A Peierls distortion of the Hubbard model on a chain with four-rings and eight sites per cell at n = 1

Spin-½ electrons move on an infinite one-dimensional lattice with sites A, B, C, D, E, F, G and L in each cell. Each cell's bonds, with the far end's cell offset in brackets, are of three types:
  α: A–B, A–D, B–C, C–D, E–F, E–L, F–G, G–L
  β: B–F, D–L, F–B(1), L–D(1)
  γ: B–L, F–D(1)
Coordination numbers are 2 for A, C, E and G, and 5 for B, D, F and L.

  H = −Σ_bonds t T_ij + Σ_sites (U/2) q_i²,

with T_ij = Σ_σ (c†_iσ c_jσ + h.c.) and q_i = n_i − 1. Here t = 1 and U = 3. There is n = 1 electron per site, and e is the ground-state energy per site. A static distortion multiplies t by 1 + u on A–B, B–C, E–L and G–L, and by 1 − u on A–D, C–D, E–F and F–G, at an elastic cost Ku² per site, with |u| ≤ 1. For which K does the minimum of Φ = e(u) + Ku² provably lie at u ≠ 0, and where?

Bounds on e, Φ and |u| are rounded outwards (lower ones down, upper ones up), and the limits on K down. Gaps come from the printed numbers.

Lower bounds come from Anderson's argument. In a symmetry-averaged state equivalent terms have equal means, so one cell of H has the same mean as any cluster operator h with the same total coefficient for each type of term. That mean is at least the lowest level of h over all particle numbers, or the sum of these if several clusters share h. The equivalent sites are A ~ C ~ E ~ G and B ~ D ~ F ~ L. At u ≠ 0 only the symmetries that keep the distortion count, so some types split. The coefficients are optimized on the sites A0 B0 D0 L0 (I) and E0 F0 L0 D1 (II), and then on B0 D0 E0 F0 G0 L0 B1 D1, there with T_ij and S_i·S_j allowed on further pairs (S_i the spin at i), in 7 s a point. Sites are named by position, so B1 is site B of cell 1. Upper bounds are from matrix-product states of bond dimension up to 56. The gap between the two is given relative to the energy 0.820 that the undistorted trial state gains over uncorrelated sites, filled at random so as to minimize just the on-site terms. These have energy 0.

At u = 0, with sites numbered from 1 as listed, the coefficients on four sites round to
  h on I = −1.51 T_12 − 2.49 T_13 − 2 T_34 − T_24 + 3 q_1² − 0.46 q_2² + 3.36 q_3² + 0.09 q_4².
  h on II = −1.51 T_12 − 2.49 T_13 − 2 T_34 − T_24 + 3 q_1² − 0.46 q_2² + 3.37 q_3² + 0.1 q_4².
With 0, 1, 2, … electrons the lowest levels are about 5.99, −0.28, −4.79, −5.262, −5.260, −5.262, −4.79, −0.28, 5.99 on I; 6.01, −0.27, −4.78, −5.256, −5.255, −5.256, −4.78, −0.27, 6.01 on II. The proved minima give e ≥ [−5.2621 − 5.2556]/8 ≥ −1.315.

At u = 0.5, the coefficients on four sites round to
  h on I = −0.75 T_12 − 0.68 T_13 − 2 T_34 − T_24 − 0.29 q_1² + 1.16 q_2² + 0.77 q_4² + 1.94 q_3².
  h on II = −5.25 T_13 − 1.32 T_12 − 2 T_34 − T_24 + 6.29 q_1² + 1.07 q_3² − 0.57 q_2² + 1.63 q_4².
The levels are about 3.58, −0.14, −3.01, −3.91, −4.060, −3.91, −3.01, −0.14, 3.58 on I; 8.42, −1.41, −7.69, −9.117, −9.121, −9.117, −7.69, −1.41, 8.42 on II. The proved minima give e ≥ [−4.0604 − 9.1214]/8 ≥ −1.648.

The table's other lower bounds, including all those on 8 sites, come from separate certificates that are not shown. Unless stated otherwise, what follows uses the better lower bound in each row.
u | lower bound, 4 sites | lower bound, 8 sites | upper bound | gap
0 | −1.315 | −0.876 | −0.820 | 6.8%
0.1 | −1.335 | −0.881 | – | –
0.2 | −1.389 | −0.895 | −0.841 | 6.6%
0.3 | −1.465 | −0.919 | −0.865 | 6.6%
0.4 | −1.553 | −0.951 | −0.898 | 6.5%
0.5 | −1.648 | −0.991 | −0.940 | 6.2%
0.6 | −1.750 | −1.039 | −0.991 | 5.9%
0.8 | −1.967 | −1.155 | −1.119 | 4.4%
1 | −2.197 | −1.294 | – | –

The lattice distorts if some trial state has Φ below the lower bound at u = 0:
  u = 0.2: −0.841 is too high
  u = 0.3: −0.865 is too high
  u = 0.4: (−0.876 + 0.898)/0.4² proves it for K < 0.137
  u = 0.5: (−0.876 + 0.940)/0.5² proves it for K < 0.256
  u = 0.6: (−0.876 + 0.991)/0.6² proves it for K < 0.319
  u = 0.8: (−0.876 + 1.119)/0.8² proves it for K < 0.379
So u ≠ 0 for every K < 0.379. The bound from four sites would prove nothing. If the trial energy at u = 0 were exact, the limit would be 0.525.

A symmetry reverses u, and e is concave in u since H is linear in it. So between grid points e lies above the chords of the lower bounds. At K = 0.3 the best trial state has Φ ≤ −1.119 + 0.3 × 0.8² ≤ −0.927.
range of u | slope of the chord | Φ is at least | verdict
0 to 0.1 | −0.05 | −0.879 | excluded
0.1 to 0.2 | −0.14 | −0.883 | excluded
0.2 to 0.3 | −0.24 | −0.892 | excluded
0.3 to 0.4 | −0.32 | −0.903 | excluded
0.4 to 0.5 | −0.4 | −0.916 | excluded
0.5 to 0.6 | −0.48 | −0.931 | possible
0.6 to 0.8 | −0.58 | −0.963 | possible
0.8 to 1 | −0.695 | −0.994 | possible
Solving for the crossings, and rounding outwards, leaves 0.56 ≤ |u| ≤ 1.

At K = 0.21, u = 0.8 gives Φ ≤ −0.984, which leaves 0.66 ≤ |u| ≤ 1. At K = 0.6, u = 0 gives Φ ≤ −0.820, which leaves |u| ≤ 0.62. At K = 2, u = 0 gives Φ ≤ −0.820, which leaves |u| ≤ 0.2.